Delsarte–Yudin bounds for 25 axes on ℝP² with the logarithmic repulsion −ln r

N = 25 undirected axes in ℝ³ act as classical particles. Two at an angle θ have the distance r = sin θ. The energy E sums −ln r over all 300 pairs, and E₀ is its minimum.

Bounds are rounded outwards (lower ones down, upper ones up). Gaps come from the printed bounds, and shares of the gap are rounded so that they add up.

With t = cos²θ, a pair has f(t) = −½ ln(1 − t). The zonal polynomials of ℝP² are P₁ = (3t − 1)/2, P₂ = (35t² − 30t + 3)/8, P₃ = (231t³ − 315t² + 105t − 5)/16, P₄ = (6435t⁴ − 12012t³ + 6930t² − 1260t + 35)/128, P₅ = (46189t⁵ − 109395t⁴ + 90090t³ − 30030t² + 3465t − 63)/256, … By the addition theorem, each structure factor S_k = 1 + (2/25) Σ_pairs P_k(t) is a sum of squares. For h = Σ c_k P_k,
E = 312.5 c₀ − 12.5 h(1) + Σ_pairs (f − h) + 12.5 Σ_(k≥1) c_k S_k,
so E₀ ≥ 312.5 c₀ − 12.5 h(1) if h ≤ f and c₁, c₂, … ≥ 0.

Where should h touch f? The uniform moments are ⟨t^j⟩ = 1/3, 1/5, 1/7, 1/9, 1/11, 1/13, … If S₁ to S_m vanished, a particle's 24 partners would have Σ t^j = 25⟨t^j⟩ − 1 = 22/3, 4, 18/7, 16/9, 14/11, 12/13, … up to j = m. Rule m, the Gauss or Radau quadrature for these sums, puts w partners at each root t of a polynomial. As f's derivatives are nonnegative, its Hermite interpolant there is an h ≤ f. Each has c_k ≥ 0, and proves E₀ ≥ 12.5 Σ w f. The last column is the rule's own 1 + Σ w P_(m+1)(t), which no real configuration can make negative. All entries are calculated from the unrounded t and w.
m | polynomial | t (w) | f(t) | lower bound | S_(m+1)
1 | 36t − 11 | 11/36 (24) | 0.1823 | 54.6 | −7.7
2 | t(11t − 6) | 0 (10.56), 6/11 (13.44) | 0, 0.3942 | 66.25 | −5.6
3 | 133t² − 102t + 9 | 0.102 (15.32), 0.665 (8.68) | 0.05364, 0.5471 | 69.64 | −3.8
4 | t(189t² − 182t + 33) | 0 (6.46), 0.242 (11.09), 0.721 (6.45) | 0, 0.1387, 0.6377 | 70.627 | −1.8
5 | 231t³ − 252t² + 63t − 2 | 0.037 (9.59), 0.317 (8.67), 0.737 (5.74) | 0.01888, 0.1908, 0.6671 | 70.7990 | 1.8
At m = 6, the rule has a root outside (0, 1). Rule 5 has S₇ = 5.6, S₈ = −3.0, S₉ = 1.0, S₁₀ = 0.50, S₁₁ = 1.0.

For an explicit h of degree 4, round the nodes to 0, 0.2, 0.2, 0.7, 0.7 (doubled where h is tangent). Calculated unrounded and shown to 5 decimals, f's divided differences are
order 0: 0, 0.11157, 0.11157, 0.60199, 0.60199
order 1: 0.55786, 0.625, 0.98083, 1.66667
order 2: 0.33571, 0.71166, 1.37167
order 3: 0.53708, 1.32003
order 4: 1.11851
h = 0.55786t + 0.33571t(t − 0.2) + 0.53708t(t − 0.2)² + 1.11851t(t − 0.2)²(t − 0.7)
= 0.48088t + 0.4788t² − 0.69329t³ + 1.11851t⁴
= 0.28129 + 0.71597 P₁ + 0.26879 P₂ + 0.0966 P₃ + 0.02225 P₄.
Here f − h = t(t − 0.2)²(t − 0.7)² f⁽⁵⁾(ξ)/120 ≥ 0, h(1) = 1.3849 and E₀ ≥ 70.59.

Rule 5 violates S₈ ≥ 0. Linear programs go further, with h ≤ f proved in interval arithmetic.
degree | k > 5 held at S_k ≈ 0 | nearest shells t (w) with w ≥ 0.01, uncertified | lower bound | next S_k ≤ −0.002 (k ≤ 20) | seconds
8 | 8 | 0.076 (7), 0.335 (7.85), 0.738 (5.65) | 70.8104 | S₉ = −2.3 | 0.06
9 | 8, 9 | 0.176 (5.05), 0.369 (5.91), 0.74 (5.53) | 70.8212 | S₁₀ = −1.3 | 0.06
10 | 8, 9, 10 | 0.244 (5.77), 0.409 (3.82), 0.742 (5.45) | 70.8266 | S₁₃ = −0.54 | 0.06
13 | 8, 9, 10, 13 | 0.247 (5.78), 0.411 (3.73), 0.742 (5.45) | 70.8267 | S₁₆ = −0.59 | 0.07
20 | 8, 9, 10, 20 | 0.32 (0.45), 0.413 (3.54), 0.742 (5.45) | 70.8268 | – | 0.09

The best of 1000 numerical descents has, numerically, the point group D4h and 6 kinds of site (8 + 4 + 4 + 4 + 4 + 1), with t from 0 to 0.782. Its verified energy gives 70.8268 ≤ E₀ ≤ 70.8843. Random positions average 92.06, so the correlation energy (the amount that the upper bound saves) is 21.18. Relative to the correlation energy, the gap is 77% at degree 1, 22% at 2, 5.9% at 3, 1.2% at 4, 0.40% at 5, 0.35% at 8, 0.30% at 9, 0.27% at 10, 0.27% at 13 and 0.27% at 20.

Of the remaining gap of 0.0575, Σ (f − h) supplies 50.1% (all shares are uncertified, and from unrounded values). Here the trial's pairs are assigned to the relaxed optimum's nearest shell in t:
r | partners, relaxed | partners, trial | share of gap
0.508 | 5.45 | 5.44 | 39.5%
0.766 | 3.54 | 2.56 | 9.0%
0.824 | 0.45 | 2.56 | under 0.1%
0.868 | 5.50 | 4.8 | 0.7%
0.966 | 3.38 | 2.88 | 0.4%
0.982 | 3.05 | 1.6 | under 0.1%
1.000 | 2.64 | 4.16 | 0.5%
The S_k supply 49.9%, with 5.1% from those that the next table leaves out. Forbidding P_k at degree 20 adds the last column to the relative gap. A 0 means zero within the solvers' tolerance.
k | c_k | relaxed S_k | trial S_k | share of gap | loss
1 | 0.739 | 0 | 2.3×10⁻⁷ | under 0.1% | 293%
2 | 0.298 | 0 | 0.00071 | 4.6% | 64%
3 | 0.126 | 0 | 0.00049 | 1.3% | 18%
4 | 0.0443 | 0 | 0.0063 | 6.1% | 4.6%
5 | 0.00991 | 0 | 0.026 | 5.7% | 0.89%
6 | 0 | 2.5 | 3.1 | 0% | 0
7 | 0 | 3.2 | 1.9 | 0% | 0
8 | 0.00132 | 0 | 0.42 | 12.1% | 0.091%
9 | 0.00128 | 0 | 0.54 | 15.0% | 0.062%

No slack term can exceed the gap, so a ground state has every r ≥ 0.32 (by interval bounds on the last f − h; the trial's least is 0.467) and S₁ ≤ 0.0575/(12.5c₁) ≤ 0.0063.